Certifying the spin gap of a C₉H₉ anion with one hexagon in the Hubbard model

The neutral parent is C₉H₉, with the SMILES [CH2]c1ccc(C=C)cc1. Its nine carbons, numbered in that order, have one π orbital each, and the nine bonds are 1–2–…–7, 8–9, 2–9 and 5–8. The Hamiltonian is H = −t Σ hᵢⱼ + U Σ nᵢ↑nᵢ↓, where hᵢⱼ = Σσ (c†ᵢσ cⱼσ + h.c.) hops along a bond. Here t = 1 and U = 2, so energies are in units of t.

For 10 π electrons in this finite lattice model, E(S) is the lowest energy with total spin S. Which spin lies lowest, and by how much?

Bounds are rounded outwards (lower ones down, upper ones up). Gaps and percentages come from the rounded numbers.

The Hückel levels are ±2.194, ±1.590, ±1, ±0.811 and 0, so 10 free electrons close a shell below a gap of 0.811. Atom by atom, the frontier orbitals are (0.71, 0, −0.35, 0, 0.35, 0, −0.35, 0, −0.35) at 0 and (0.33, −0.27, −0.06, 0.32, −0.20, −0.47, 0.58, 0.32, −0.06) at 0.811. The table has the first four of the five possible spins.

S | multiplets | free electrons | E(S) ≤ (Lanczos vector)
0 | 5,292 | −11.19 | −6.203
1 | 7,560 | −10.38 | −5.682
2 | 2,700 | −8.57 | −4.458
3 | 315 | −5.98 | −2.710

The trial states suggest Δ = E(1) − E(0) ≈ 0.521, but a positive lower bound on Δ needs a lower bound on E(1) above −6.203. We minimize ⟨H⟩ over moments for which ⟨A†B⟩ is a positive semidefinite matrix, and verify the dual solution in interval arithmetic. The sector enters as ⟨A†Z⟩ = 0 for Z = Σnᵢ − 10 and the total Sᶻ − S and S⁺, which annihilate a multiplet's top state. Moments are averaged over the symmetry (3↔9, 4↔8). Rung 0 draws A and B from 1, cᵢσ, nᵢ, nᵢ↑nᵢ↓, cᵢ↑cᵢ↓ and the spins Sᵢ, and each later rung adds a family, all together with adjoints, spin-rotated images and i ↔ j.

rung | added | moments | seconds | E(0) ≥ | E(1) ≥ | Δ ≥ | Δ ≤
0 | – | 180 and 327 | 0.4 | −9.190 | −8.380 | −2.177 | 3.508
1 | nᵢ↓cᵢ↑ on the 9 atoms | 250 and 467 | 0.3 | −6.614 | −6.194 | 0.009 | 0.932
2 | Sᶻᵢcⱼ↑ + S⁻ᵢcⱼ↓ on the 9 bonds | 470 and 924 | 1.2 | −6.370 | −5.904 | 0.299 | 0.688
3 | Sᶻᵢcₖ↑ + S⁻ᵢcₖ↓ on the 11 pairs i, k two bonds apart | 869 and 1819 | 5.6 | −6.307 | −5.858 | 0.345 | 0.625
4 | nᵢcⱼ↑ on the 9 bonds | 1318 and 2745 | 22 | −6.287 | −5.804 | 0.399 | 0.605
5 | c†ⱼ↓cᵢ↑cᵢ↓ on the 9 bonds | 1871 and 3869 | 42 | −6.250 | −5.760 | 0.443 | 0.568

Rung 1 is the first to prove Δ > 0, and the last bracket is 24% as wide as the expected gap. For the other spins, rung 1 without the condition on S⁺ gives E(S) ≥ −4.968 for all S ≥ 2. So the ground state is a singlet, and these bounds put every other spin at least 0.443 higher. The differences of each rung's two lower bounds, 0.420, 0.466, 0.449, 0.483 and 0.490 from rung 1 on, are only estimates. At rung 3, a rotation-invariant mixture with only ⟨S²⟩ ≥ 2 has 869 moments and gives E(1) ≥ −6.306, a loss of 0.448. Keeping Sᶻ = 1 but dropping the condition on S⁺ gives −5.858, with no loss at these digits.

Some uncertified moments at rung 5, beside the symmetry-averaged trial states', are:

moment | S = 0, optimum | S = 0, trial | S = 1, optimum | S = 1, trial
⟨Sᶻ₁⟩ | 0.000 | 0.000 | 0.348 | 0.365
⟨Sᶻ₂⟩ | 0.000 | 0.000 | 0.017 | 0.018
⟨Sᶻ₃⟩ | 0.000 | 0.000 | 0.072 | 0.053
⟨Sᶻ₄⟩ | 0.000 | 0.000 | 0.060 | 0.041
⟨Sᶻ₅⟩ | 0.000 | 0.000 | 0.079 | 0.093
⟨Sᶻ₆⟩ | 0.000 | 0.000 | 0.049 | 0.052
⟨Sᶻ₇⟩ | 0.000 | 0.000 | 0.242 | 0.283
⟨h₁₂⟩ | 1.347 | 1.376 | 0.955 | 0.930
⟨h₂₃⟩ | 0.907 | 0.892 | 1.035 | 1.040
⟨h₃₄⟩ | 1.401 | 1.426 | 1.280 | 1.367
⟨h₄₅⟩ | 1.038 | 1.040 | 0.948 | 0.920
⟨h₅₆⟩ | 0.907 | 0.888 | 1.085 | 1.125
⟨h₆₇⟩ | 1.555 | 1.575 | 1.198 | 1.137
electrons per orbital at 0.000 | 1.839 | 1.896 | 1.058 | 1.017
electrons per orbital at 0.811 | 0.165 | 0.134 | 0.883 | 1.007
electrons per orbital at 1.000 | 0.103 | 0.073 | 0.205 | 0.077
electrons per orbital at 1.590 | 0.067 | 0.065 | 0.073 | 0.064

For other values of U the first rungs give these lower bounds on Δ.

U | E(0) ≤ | E(1) ≤ | difference | rung 1 | rung 2 | rung 3
1 | −8.532 | −7.895 | 0.637 | 0.451 | 0.563 | 0.583
4 | −2.367 | −1.987 | 0.380 | −0.647 | −0.118 | −0.031
8 | 3.396 | 3.628 | 0.232 | −1.222 | −0.475 | −0.349
16 | 12.561 | 12.686 | 0.125 | −1.506 | −0.635 | −0.484